Bounds on the spin states of a dimer of σ-, π- and δ-bonded ions with nine electrons

The cluster has eight orbitals and nine electrons, with model parameters in eV:
- ions A and B: orbitals σ, π, π′ and δ at ε = 0, with π, π′ and δ raised by 0.5; U = 2.5, J = 0.5
Each atom has Σ εᵢnᵢ + U Σ nᵢ↑nᵢ↓, plus Kanamori's (U − 5J/2)nᵢnⱼ − 2J Sᵢ·Sⱼ + J(c†ᵢ↑c†ᵢ↓cⱼ↓cⱼ↑ + h.c.) for each pair of its orbitals. The hopping −t Σσ (c†ᵢσ cⱼσ + h.c.) has t = 0.4 for A(σ)–B(σ); t = 0.2 for A(π)–B(π) and A(π′)–B(π′); t = 0.05 for A(δ)–B(δ).

E(S) is this finite model's lowest energy with total spin S, measured from 22 eV, the rounded minimum without hopping. Which spin is lowest, and how much of the Hilbert space does a proof need?

Bounds are rounded outwards (lower ones down, upper ones up, after a tiny safety margin that can shift even round values). Unless stated otherwise, differences and percentages come from the printed numbers, and those marked ≤ are rounded up.

Write n(s) for an atom with n electrons and spin s. The atomic multiplets used below are
- A and B: 3(3/2) at 4; 3(1/2) at 5.219 and 5.5; 4(2) at 7.5; 4(1) at 9.293, 9.5, 10.5 and 10.707; 4(0) at 10.293; 5(3/2) at 14.5 and 15; 5(1/2) at 16 and 16.5; 6(1) at 23 and 23.5

Sort the states of spin S into classes by the multiplet on each atom, merging classes that differ by a symmetry of the bond pattern. If a state's parts have lengths xₖ, then ⟨H⟩ ≥ Σ fₖxₖ² − 2Σ τₖₗxₖxₗ, where fₖ is class k's atomic energy and τₖₗ, for l < k, is the norm of the hopping between two classes. So this comparison matrix's lowest eigenvalue bounds E(S) from below. H also conserves the parity of the electron count in each of {A(σ), B(σ)}, {A(π), B(π)}, {A(π′), B(π′)} and {A(δ), B(δ)}, so each parity sector can have its own matrix, and E(S) is at least the least of their bounds. Numerically a lowest state lies in (odd, even, even, even) for S = 1/2 and 7/2. There the matrix has 46 classes for S = 1/2 and one class for S = 7/2, of which the table lists the main ones. Hopping within a class lowers f by the amount shown.

class | A B | f | τ to earlier rows, S = 1/2 | τ to earlier rows, S = 7/2 | x² at the bound, S = 7/2 | true weight
1 | 5(3/2) 4(2) | 0 | 0.100 within | 0.400 within | 1.000 | 1.000
2 | 5(3/2) 4(1) | 2 | 0.387 to 1, 0.100 within | no such state | – | –
3 | 5(3/2) 4(1) | 2.293 | 0.297 to 1, 0.0616 to 2, 0.0195 within | no such state | – | –
4 | 5(1/2) 4(1) | 3.5 | 0.400 to 2, 0.226 to 3, 0.200 within | no such state | – | –
5 | 5(3/2) 4(1) | 3.707 | 0.123 to 1, 0.0255 to 2, 0.0471 to 3, 0.0936 to 4, 0.114 within | no such state | – | –
6 | 5(1/2) 4(1) | 3.793 | 0.303 to 2, 0.0552 to 3, 0.0929 to 4, 0.133 to 5, 0.0195 within | no such state | – | –
7 | 5(1/2) 4(1) | 4 | 0.177 to 3, 0.0733 to 5, 0.0625 to 6 | no such state | – | –
8 | 5(1/2) 4(1) | 4.5 | 0.153 to 3, 0.0635 to 5, 0.0542 to 6, 0.163 to 7 | no such state | – | –
9 | 5(1/2) 4(0) | 4.793 | 0.282 to 4, 0.0586 to 6, 0.178 to 7, 0.154 to 8, 0.0586 within | no such state | – | –
10 | 5(1/2) 4(1) | 5 | 0.190 to 3, 0.0788 to 5, 0.0619 to 6, 0.137 to 9, 0.133 within | no such state | – | –
11 | 6(1) 3(3/2) | 5 | 0.321 to 1, 0.0667 to 2, 0.123 to 3, 0.245 to 4, 0.0510 to 5, 0.348 to 6, 0.135 to 7, 0.166 to 8, 0.146 to 10 | no such state | – | –
12 | 5(1/2) 4(1) | 5.207 | 0.126 to 2, 0.133 to 3, 0.0385 to 4, 0.322 to 5, 0.0471 to 6, 0.0259 to 7, 0.0224 to 8, 0.141 to 9, 0.0256 to 10, 0.144 to 11, 0.114 within | no such state | – | –
13 | 6(1) 3(1/2) | 6.5 | 0.328 to 2, 0.348 to 3, 0.101 to 4, 0.144 to 5, 0.123 to 6, 0.0479 to 7, 0.0586 to 8, 0.370 to 9, 0.0474 to 10, 0.0510 to 12 | no such state | – | –
14 | 6(1) 3(1/2) | 6.719 | 0.342 to 3, 0.0409 to 5, 0.111 to 6, 0.246 to 9, 0.0426 to 10, 0.0133 to 12 | no such state | – | –

With their entries unrounded, the whole matrices' lowest eigenvalues are at least −0.2481 and −0.4001. Next, keep all states below a cut in f. Alone they give an upper bound. Keeping their coupling to the rest, whose own block is replaced by floors from its comparison matrix, gives a lower bound. For S = 7/2 the cuts keep 8, 8, 8 and 8 of 8 states. The last row is a verified diagonalization, and the others took 60 s in all.

method | E(1/2) | E(3/2) | E(5/2) | E(7/2)
classes by charge alone | ≥ −0.374 | ≥ −0.404 | ≥ −0.412 | ≥ −0.401
classes by multiplet | ≥ −0.250 | ≥ −0.328 | ≥ −0.378 | ≥ −0.401
classes by multiplet and parity | ≥ −0.249 | ≥ −0.325 | ≥ −0.377 | ≥ −0.401
cut at 1 eV | [−0.249, −0.099] | [−0.325, −0.199] | [−0.377, −0.299] | [−0.401, −0.399]
cut at 3 eV | [−0.248, −0.201] | [−0.323, −0.276] | [−0.359, −0.342] | [−0.401, −0.399]
cut at 6 eV | [−0.232, −0.228] | [−0.302, −0.300] | [−0.358, −0.357] | [−0.401, −0.399]
cut at 10 eV | [−0.231, −0.230] | [−0.302, −0.301] | [−0.358, −0.357] | [−0.401, −0.399]
all states | [−0.2308, −0.2307] | [−0.3018, −0.3017] | [−0.3580, −0.3579] | [−0.4001, −0.3999]

For S = 7/2 the multiplet bound in the sector shown is tight to 10⁻⁶ eV before rounding. The ground state is an octet, and the sextet is 41.9 to 42.2 meV higher. Given its upper bound, the rows down to classes by multiplet already exclude the other spins shown. Successive intervals from S = 1/2 are in the ratio 1 : 0.79 : 0.59, where a Heisenberg coupling gives 1 : 5/3 : 7/3 and pure double exchange gives equal ones.

With every hopping scaled, the bound by multiplet and parity and a numerical eigenvector give these brackets.

factor | E(1/2) | E(3/2) | E(5/2) | E(7/2) | width/|E(7/2)|
0.25 | [−0.03374, −0.03353] | [−0.05708, −0.05676] | [−0.07918, −0.07891] | [−0.10001, −0.09999] | ≤0.03%
0.5 | [−0.0855, −0.0837] | [−0.1291, −0.1265] | [−0.1674, −0.1652] | [−0.20001, −0.19999] | ≤0.02%
1.5 | [−0.506, −0.434] | [−0.610, −0.519] | [−0.638, −0.574] | [−0.60001, −0.59999] | ≤0.01%
2 | [−0.896, −0.688] | [−1.016, −0.776] | [−0.959, −0.812] | [−0.80001, −0.79999] | ≤0.01%